⁶⁰Cu in the p3/2–f5/2–p1/2 shell model with pairing and quadrupole forces, spin 0

⁶⁰Cu is modelled as one proton and three neutrons outside an inert ⁵⁶Ni core, in the finite basis of the orbits 1p3/2, 0f5/2 and 1p1/2 at ε = 0, 0.8 and 1.1 MeV. They interact only through isovector pairing of time-reversed states, with G = 0.2 MeV (so that a J = 0 pair in one orbit gains (j + ½)G), and the force −0.1 MeV·(r₁r₂/b²)² P₂(cos θ₁₂) between distinct nucleons, for oscillator orbitals of length b. Bound E, the lowest of the 25 levels with spin I = 0.

Bounds are rounded outwards (lower ones down, upper ones up). Gaps come from the printed numbers, and each set of other percentages is rounded to sum to 100%, counting any unlisted rest.

Diagonal elements of the interaction V, in MeV:
p3/2–p3/2, J = 0…3: −0.81, −0.08, 0.24, −0.08
p3/2–f5/2, J = 1…4: −0.35, 0.10, 0.20, −0.15 (T = 0) and −0.30, −0.01, 0.31, −0.08 (T = 1)
p3/2–p1/2, J = 1, 2: −0.41, −0.08 (T = 0) and 0.41, 0.08 (T = 1)
f5/2–f5/2, J = 0…5: −1.06, −0.30, −0.05, 0.19, 0.23, −0.17
f5/2–p1/2, J = 2, 3: 0.06, −0.28 (T = 0) and −0.06, 0.28 (T = 1)
p1/2–p1/2, J = 0, 1: −0.20, 0
Between J = 0 pairs in p3/2, f5/2, p1/2, V ≈ [−0.81, −0.59, −0.86; −0.59, −1.06, −0.83; −0.86, −0.83, −0.20].

Average over all determinants of protons (p3/2)¹, neutrons (p3/2)³. Pair counts times means of the unrounded V, isospin 0 then 1, are 1.875·(−0.081) + 4.125·0.068 for p3/2–p3/2. With Σε = 0, this centroid, taken without regard to spin, is 0.13.

H is the sum over 6 pairs of V + (ε₁ + ε₂)/3, whose lowest eigenvalues, with their (J, T), are at least −1.862 (0, 1), −0.669 (1, 0), −0.561 (1, 0) and −0.371 (2, 0). So E ≥ 6·(−1.862) ≥ −11.18. By Yang's bound one pair state holds at most 4·22/(2·24) = 11/6 pairs, so filling the multiplets gives E ≥ (11/2)·(−1.862) + (1/2)·(−0.669) ≥ −10.58.

Minimizing ⟨H⟩ over two-body density matrices that obey necessary conditions gives a lower bound. Coupled to good angular momentum, the matrix has 63 entries, with ⟨I²⟩ = 0 and ⟨T²⟩ ≥ 2. D, Q and G require ⟨O†O⟩ ≥ 0 for O = aa, a†a† and a†a, and T1 and T2 require ⟨O†O + OO†⟩ ≥ 0 for a†a†a† and a†a†a, in blocks labelled by the rank and isospin of O. Where a row's optimum clearly violates a block not yet imposed, one is named. The last row gives up isospin averaging, to fix exactly Z = 1 valence proton.
conditions | blocks, largest size | E ≥ | gap | violated eigenvalue | time
D | 10, 5 | −7.93 | 377% | G(1, 0): −0.41 | 30 ms
DQ | 20, 5 | −7.93 | 377% | G(1, 0): −0.41 | 60 ms
DG | 22, 8 | −4.08 | 149% | T2(1/2, 1/2): −0.027 | 60 ms
DQG | 32, 8 | −4.08 | 149% | T2(1/2, 1/2): −0.027 | 90 ms
+T1 | 45, 22 | −4.08 | 149% | T2(1/2, 1/2): −0.027 | 0.2 s
+T2 | 60, 66 | −3.67 | 125% | – | 2 s
+sharp Z | 64, 130 | −2.60 | 62% | – | 22 s
From above, diagonalization (394 states, 50 ms) gives −1.56. So −2.60 ≤ E ≤ −1.56 MeV, with the lower bound from the +sharp Z row, whose own certificate isn't printed. Gaps to that upper bound are shares of 1.69 MeV, the trial state's gain below the centroid.

In the trial state, the DQG certificate's squares make up its gap of 2.52 MeV (G 86%, D 14%). Of its 12 G blocks, these matter most. Listed, from unrounded values, are the lowest eigenvalue at the DQ optimum, the MeV lost if the block is dropped, its squares' value in the trial state, and the main transitions in its leading square (where that is well determined).
block | eigenvalue | loss | value | transitions
(1, 0) | −0.41 | 0.92 | 1.12 | –
(3, 0) | −0.41 | 0.15 | 0.17 | 92% p3/2→p3/2, 5% f5/2→p3/2
(2, 0) | −0.41 | 0.11 | 0.58 | 48% f5/2→p3/2, 17% p3/2→f5/2, 16% f5/2→p1/2
(4, 0) | −0.15 | 0.057 | 0.29 | 74% f5/2→p3/2, 26% p3/2→f5/2

The orbits' occupations (uncertified), and the number of pairs in the fullest J = 0 isotriplet:
optimum | p3/2 | f5/2 | p1/2 | pairs
DQ | 1.63 | 1.55 | 0.82 | 4.65
DQG | 2.10 | 1.24 | 0.66 | 1.99
+T1 | 2.10 | 1.24 | 0.66 | 1.99
+T2 | 2.21 | 1.18 | 0.61 | 1.75
diagonalization | 1.85 | 1.61 | 0.54 | 0.73

The lowest level of each of these spins, with the same H, has these two lower bounds and upper bound:
I | DQG | +T2, proton number fixed exactly | E ≤
0 | −4.08 | −2.60 | −1.56
1 | −3.97 | −2.66 | −1.73
2 | −3.74 | −2.50 | −1.51
3 | −3.38 | −2.15 | −1.03
4 | −2.83 | −1.63 | −1.23
5 | −2.13 | −0.93 | −0.28
6 | −1.24 | −0.05 | 0.80
These figures can't order I = 0, 2 or 3 against I = 1. Above the I = 1 level, I = 4 lies at 0.10 to 1.43, I = 5 lies at 0.80 to 2.38 and I = 6 lies at 1.68 to 3.46 MeV.